A Landau-level droplet of five bosons at L = 22 with Gaussian repulsion: bounds from smaller clusters

Five bosons in the plane are restricted to one Landau level, with orbitals of angular momentum 0, 1, 2, … and total angular momentum L = 22, which leaves 255 states. A pair of relative angular momentum m (even) has the energy V_m = (9/10)^m, as for a Gaussian potential in the lowest level. Bound the least interaction energy E.

Bounds are rounded outwards (lower ones down, upper ones up), the certificate's constant down, and the first term of each S(x) up. Gaps come from the printed numbers.

The energy is Σ V_m n_m, where n_m ≥ 0 is the mean number of pairs with that m, so conditions on the n_m bound it from below. The m of the 10 pairs sum to 5/2 times the part of L that isn't in the centre of mass, so Σ m n_m ≤ 5·22/2 = 55, a mean m ≤ 11/2. The optimum, on the convex hull of V_m, is n₄ = 2.5 and n₆ = 7.5, with V₄ = 0.6561 and V₆ ≈ 0.5314, so E ≥ 2.5·0.6561 + 7.5·0.5314 → 5.62.

The guiding-centre structure factor at wave number √x is a mean square. Averaged over directions, that says S(x) = 2.5 exp(x/2) + Σ n_m L_m(x) ≥ 0, with Laguerre's L_m. With the first term rounded up, that optimum has S(0.6) ≈ 3.38 + 2.5·(−0.459) + 7.5·(−0.543) ≈ −1.8. Imposing it at 19 points up to x = 5 gives 5.77, at n₀ ≈ 1.24, n₆ ≈ 7.54 and n₈ ≈ 1.22 (rounded afterwards). The rounded certificate is V_m ≥ 0.9085 − 0.055 m + 0.088 L_m(0.6) for m = 0, 2, …, 22, so E ≥ 10·0.9085 − 0.055·55 − 0.088·3.38 ≥ 5.76. The unrounded certificate, which isn't printed, proves the stronger 5.77.

Clusters give another bound. Let e_k(M) be the least energy of k particles with angular momentum M. Any k of the five have the same energy per pair as the whole, and a mean internal M ≤ 22(k − 1)/4, so the lower convex hull of e_k over all M ≤ 22 bounds that energy. Only M near the mean are listed, but the hull also takes in the others, bounded by diagonalization or by the hull for k − 1.
k = 3, mean M ≤ 11: for M = 6 to 16, e₃ ≥ 2.2052, 2.1562, 2.0283, 1.8906, 1.8745, 1.7533, 1.6209, 1.6209, 1.5152, 1.3897, 1.3897. The hull rests on M = 9 and 12, so E ≥ (10/3)·[(1/3)·1.8906 + (2/3)·1.6209] ≥ 5.70.
k = 4, mean M ≤ 33/2: for M = 12 to 21, e₄ ≥ 4.032, 3.9438, 3.8177, 3.6907, 3.5473, 3.4957, 3.3779, 3.2611, 3.1273, 3.1047. The hull rests on M = 16 and 20, so E ≥ (10/6)·[(7/8)·3.5473 + (1/8)·3.1273] ≥ 5.82.

From above, the best single configuration, in the orbitals 2¹ 5⁴ (exponents are occupations), has n₀, n₂, …, n₁₄ ≈ 2.79, 0.88, 1.64, 2.39, 0.82, 1.48, 0, 0 and, from all its unrounded n_m, E ≤ 6.72. Diagonalization gives 1.19, 0.82, 2.49, 2.47, 1.31, 1.37, 0.28, 0.06 and E ≤ 5.94.
bound | largest matrix | E ≥ | gap/5.94 | time
pairs | 1 | 5.62 | 5.4% | –
pairs and S(x) | 1 | 5.77 | 2.9% | 4 ms
k = 3 | 30 | 5.70 | 4.0% | 20 ms
k = 4 | 136 | 5.82 | 2.0% | 30 ms

For L = 19 to 24, the best of these methods, rerun at each L, put E in [6.26, 6.35], [6.11, 6.18], [5.96, 6.08], [5.82, 5.94], [5.69, 5.80], [5.56, 5.68]. So it falls strictly on reaching L = 20, 21, 22, 23 and 24, where the lowest state can't be a centre-of-mass excitation.